The one-dimensional soft-Coulomb model of H₄⁺

Three electrons on a continuous line repel by w(r) = 1/√(r² + 0.25), in atomic units. Fixed nuclei of charges 1, 1, 1 and 1 at x = −3.75, −1.25, 1.25 and 3.75 attract each with v(x) = −1/√((x + 3.75)² + 0.25) − 1/√((x + 1.25)² + 0.25) − 1/√((x − 1.25)² + 0.25) − 1/√((x − 3.75)² + 0.25). E is the lowest doublet, and E′ the second doublet. Nuclear repulsion is not included.

Bounds, including those on v, orbital energies and Onsager's cost, are rounded outwards (lower ones down, upper ones up). Gaps come from the printed numbers.

Cutting the line at ±10 with Neumann conditions can only lower E, and v ≥ −0.436 outside. With one, two or three electrons out there, their repulsion dropped and the rest bounded as below, the energy is at least −4.211 − 0.436 = −4.647, −2.352 − 2 × 0.436 = −3.224 or −3 × 0.436 = −1.308. So a lower bound for |x| < 10 holds on the whole line, up to −4.647.

At the nuclei, v(1.25) = −1/√25.25 − 1/√6.5 − 2 − 1/√6.5 = −2.983 and v(3.75) = −1/√56.5 − 1/√25.25 − 1/√6.5 − 2 = −2.724. Inside the cuts, orbitals 1 to 4 have energies of at least −2.352, −2.159, −1.912, −1.781. Dropping w gives E ≥ −2 × 2.352 − 2.159 = −6.863.

Onsager: w is positive definite, so the three electrons with countercharges 0.5, 0.7, 0.7 and 0.5 at −3.75, −1.25, 1.25 and 3.75 have energy ≥ 0, self-terms included. In place of their repulsion, v becomes −0.5/√((x + 3.75)² + 0.25) − 0.3/√((x + 1.25)² + 0.25) − 0.3/√((x − 1.25)² + 0.25) − 0.5/√((x − 3.75)² + 0.25), at a cost of ½(3 + 0.5² + 0.7² + 0.7² + 0.5²)w(0) + 1.19w(2.5) + 0.7w(5) + 0.25w(7.5) ≤ 5.120. The new levels inside the cuts give E ≥ −2 × 0.848 − 0.792 − 5.120 = −7.608, worse than dropping w.

A preliminary trial state gives E ≤ −5.55. Bazley's inequality w ≥ P[P(w + c)⁻¹P]⁻¹P − c holds for any projection P and shift c > 0. If P keeps the orbital products with energy under the cutoff −5.55 + 3c, all others stay at or above −5.55, and a finite matrix gives the bound. Projected singly, the pairs in the orbitals (1,1,2), even or odd under exchange, would trade means for harmonic means:
pair | number | ⟨w⟩ | 1/⟨1/(w + 0.2)⟩ − 0.2
(1,1) even | 1 | 0.820 | 0.591
(1,2) odd | 1.5 | 0.655 − 0.296 ≈ 0.359 | 0.316
(1,2) even | 0.5 | 0.655 + 0.296 ≈ 0.951 | 0.696
First order is about −6.863 + 0.820 + 1.5 × 0.359 + 0.5 × 0.951 ≈ −5.029. The cutoff −4.95 keeps 50 doublets and gives −5.570. The best trial state's main configurations in the first eight orbitals have these uncertified weights.
orbitals | energy | in that matrix's lowest state | in the best trial state
(1,1,2) | −2 × 2.352 − 2.159 = −6.863 | 0.3923 | 0.3728
(1,2,3) | −2.352 − 2.159 − 1.912 = −6.423 | 0.2644 | 0.2676
(1,1,4) | −2 × 2.352 − 1.781 = −6.485 | 0.1671 | 0.1672
(1,3,4) | −2.352 − 1.912 − 1.781 = −6.045 | 0.1111 | 0.1174
(2,3,3) | −2.159 − 2 × 1.912 = −5.983 | 0.0191 | 0.0200
(2,2,4) | −2 × 2.159 − 1.781 = −6.099 | 0.0169 | 0.0171
(3,3,4) | −2 × 1.912 − 1.781 = −5.605 | 0.0089 | 0.0109
all others | – | 0.0202 | 0.0270

Rayleigh–Ritz with walls at ±10 gives upper bounds, and gaps are relative to w's effect, 1.30.
c | cutoff | Neumann states | lower | upper | gap | time
0.2 | −4.95 | 50 | −5.570 | −5.556 | 1.1% | 70 ms
0.5 | −4.05 | 142 | −5.5646 | −5.5595 | 0.39% | 80 ms
1 | −2.55 | 430 | −5.5625 | −5.5607 | 0.14% | 0.20 s
2 | 0.45 | 1515 | −5.56157 | −5.56109 | 0.037% | 2.4 s
So −5.56157 ≤ E ≤ −5.56109. The trial state has ⟨Σw⟩ ≈ 0.940 and largest natural occupations 1.633, 0.985, 0.307, 0.067, with 0.78, 0.72, 0.72 and 0.78 electrons nearest to x = −3.75, −1.25, 1.25 and 3.75.

The same method encloses the other state.
state | bound without w (inside the cuts) | main orbitals and weight | lower | upper | minus E
second doublet | −6.670 | (1,2,2), 30% | −5.52482 | −5.52445 | [0.03627, 0.03712]

Moving the four nuclei gives:
spacings | nuclear repulsion | that plus E | E′ − E
1.5, 1.5, 1.5 | 3w(1.5) + 2w(3) + w(4.5) = 2.7758 | [−4.2255, −4.2207] | [0.2111, 0.2203]
2, 2, 2 | 3w(2) + 2w(4) + w(6) = 2.1174 | [−4.0297, −4.0253] | [0.0882, 0.0964]
2.5, 2.5, 2.5 | 3w(2.5) + 2w(5) + w(7.5) = 1.7077497 | [−3.85383, −3.85334] | [0.03627, 0.03712]
3, 3, 3 | 3w(3) + 2w(6) + w(9) = 1.4295 | [−3.73066, −3.73004] | [0.01277, 0.01399]
4, 4, 4 | 3w(4) + 2w(8) + w(12) = 1.0770 | [−3.60116, −3.60102] | [0.00127, 0.00160]
The total rises at each step outwards.